Quantum Max Cut on a graph with 14 vertices and 27 edges

On 14 qubits, hᵢⱼ = (1 − SWAPᵢⱼ)/2 projects on a singlet. Bound the top eigenvalue λ of Σ hᵢⱼ over the 27 edges 1–2, 1–5, 1–7, 2–3, 2–11, 2–13, 3–4, 3–12, 4–5, 4–11, 5–6, 5–14, 6–7, 6–10, 7–8, 7–12, 8–9, 8–13, 9–10, 9–14, 10–11, 10–13, 11–12, 11–14, 12–13, 12–14, 13–14.

Bounds are rounded outwards (lower ones down, upper ones up). Percentages come from the printed bounds, and the share of λ that the matching achieves is rounded down.

Any state's score bounds λ from below. A maximum cut, {1,2,4,6,8,10,12,14} | {3,5,7,9,11,13}, misses 1–2, 6–10, 12–14, and scores 24/2 as a product state. Singlets on the matching 1–7, 2–13, 3–12, 4–11, 5–14, 6–10, 8–9 leave 1/4 on the other edges, and score 7 + 20/4 = 12.

From above, a star of d edges has Σh ≤ (d+1)/2, so the positive parts of 2⟨h⟩ − 1 form a fractional matching. Its dual, yᵢ + yⱼ ≥ 1 with y = 1/2 on every vertex, gives λ ≤ (27 + 7)/2 = 17.

Squares of Hermitian operators are nonnegative, and expand by h² = h and {hᵢⱼ, hᵢₖ} = (hᵢⱼ + hᵢₖ − hⱼₖ)/2. Images are under (1 6)(2 10)(3 9)(4 8)(5 7)(11 13)(12 14).
  (5 − 3h₁,₂ − 2(h₁,₅ + h₁,₇))² = 25 − 15h₁,₂ − 11(h₁,₅ + h₁,₇) − 3(h₂,₅ + h₂,₇) − 2h₅,₇, weight 28, 2 images
  (6 − 3h₁,₂ − 2(h₂,₃ + h₂,₁₁ + h₂,₁₃))² = 36 − 18h₁,₂ − 13(h₂,₃ + h₂,₁₁ + h₂,₁₃) − 3(h₁,₃ + h₁,₁₁ + h₁,₁₃) − 2(h₃,₁₁ + h₃,₁₃ + h₁₁,₁₃), weight 30, 2 images
  (2 − (h₂,₃ + h₃,₄ + h₃,₁₂))² = 4 − 2(h₂,₃ + h₃,₄ + h₃,₁₂) − 0.5(h₂,₄ + h₂,₁₂ + h₄,₁₂), weight 285, 2 images
  (7 − 4(h₃,₄ + h₄,₁₁) − 3h₄,₅)² = 49 − 26(h₃,₄ + h₄,₁₁) − 21h₄,₅ − 6(h₃,₅ + h₅,₁₁) − 8h₃,₁₁, weight 15, 2 images
  (5 − 2(h₁,₅ + h₄,₅ + h₅,₆ + h₅,₁₄))² = 25 − 10(h₁,₅ + h₄,₅ + h₅,₆ + h₅,₁₄) − 2(h₁,₄ + h₁,₆ + h₁,₁₄ + h₄,₆ + h₄,₁₄ + h₆,₁₄), weight 65, 2 images
  (3 − (h₂,₁₁ + h₄,₁₁ + h₁₀,₁₁ + h₁₁,₁₂ + h₁₁,₁₄))² = 9 − 3(h₂,₁₁ + h₄,₁₁ + h₁₀,₁₁ + h₁₁,₁₂ + h₁₁,₁₄) − 0.5(h₂,₄ + h₂,₁₀ + h₂,₁₂ + h₂,₁₄ + h₄,₁₀ + h₄,₁₂ + h₄,₁₄ + h₁₀,₁₂ + h₁₀,₁₄ + h₁₂,₁₄), weight 190, 2 images
  (9 − 4(h₃,₁₂ + h₁₂,₁₄) − 3(h₇,₁₂ + h₁₁,₁₂ + h₁₂,₁₃))² = 81 − 30(h₃,₁₂ + h₁₂,₁₄) − 24(h₇,₁₂ + h₁₁,₁₂ + h₁₂,₁₃) − 6(h₃,₇ + h₃,₁₁ + h₃,₁₃ + h₇,₁₄ + h₁₁,₁₄ + h₁₃,₁₄) − 8h₃,₁₄ − 4.5(h₇,₁₁ + h₇,₁₃ + h₁₁,₁₃), weight 13, 2 images
The weighted sum is ≥ 0, with constant 2×28×25 + 2×30×36 + 2×285×4 + 2×15×49 + 2×65×25 + 2×190×9 + 2×13×81 = 16086. Dropping non-edges, each coefficient of −h should reach 960:
  1–2, 6–10: 28×15 + 30×18 = 960
  1–5, 6–7: 28×11 + 65×10 = 958, short by 2 each
  1–7, 5–6: 28×11 + 65×10 = 958, short by 2 each
  2–3, 9–10: 30×13 + 285×2 = 960
  2–11, 10–13: 30×13 + 190×3 = 960
  2–13, 10–11: 30×13 + 190×3 = 960
  3–4, 8–9: 285×2 + 15×26 = 960
  3–12, 9–14: 285×2 + 13×30 = 960
  4–5, 7–8: 15×21 + 65×10 = 965
  4–11, 8–13: 15×26 + 190×3 = 960
  5–14, 7–12: 65×10 + 13×24 = 962
  11–12, 13–14: 190×3 + 13×24 + 13×6 = 960
  11–14, 12–13: 190×3 + 13×6 + 13×24 = 960
  12–14: 2×190×0.5 + 2×13×30 = 970
Since h ≤ 1, λ ≤ (16086 + 8)/960 < 16.7646.

Diagonalization certifies 14.8612 ≤ λ ≤ 14.8613. Measured from the lower end, the stars are 14% off and these squares 13%. At level k of a hierarchy, a semidefinite program finds the best sum of squares of degree-k polynomials in Paulis or swaps:
  Pauli level 1 (49 moments): λ ≤ 22.8210, 54% off
  swap level 1 (1582 moments, 1 s): λ ≤ 15.4200, 3.8% off
  Pauli level 2 (1582 moments, 3 s): λ ≤ 15.1511, 2.0% off

Uncertified ⟨h⟩ at swap level 1 (in brackets, the top eigenstate), for one edge of each symmetry class: 0.60 (0.58) on 1–2, 0.58 (0.53) on 1–5, 0.59 (0.53) on 1–7, 0.57 (0.52) on 2–3, 0.56 (0.55) on 2–11, 0.56 (0.54) on 2–13, 0.67 (0.68) on 3–4, 0.67 (0.68) on 3–12, 0.57 (0.55) on 4–5, 0.61 (0.59) on 4–11, 0.54 (0.52) on 5–14, 0.52 (0.56) on 11–12, 0.53 (0.56) on 11–14, 0.26 (0.08) on 12–14.

By the printed squares alone, the matching achieves 12/16.7646 ≥ 71.5% of λ.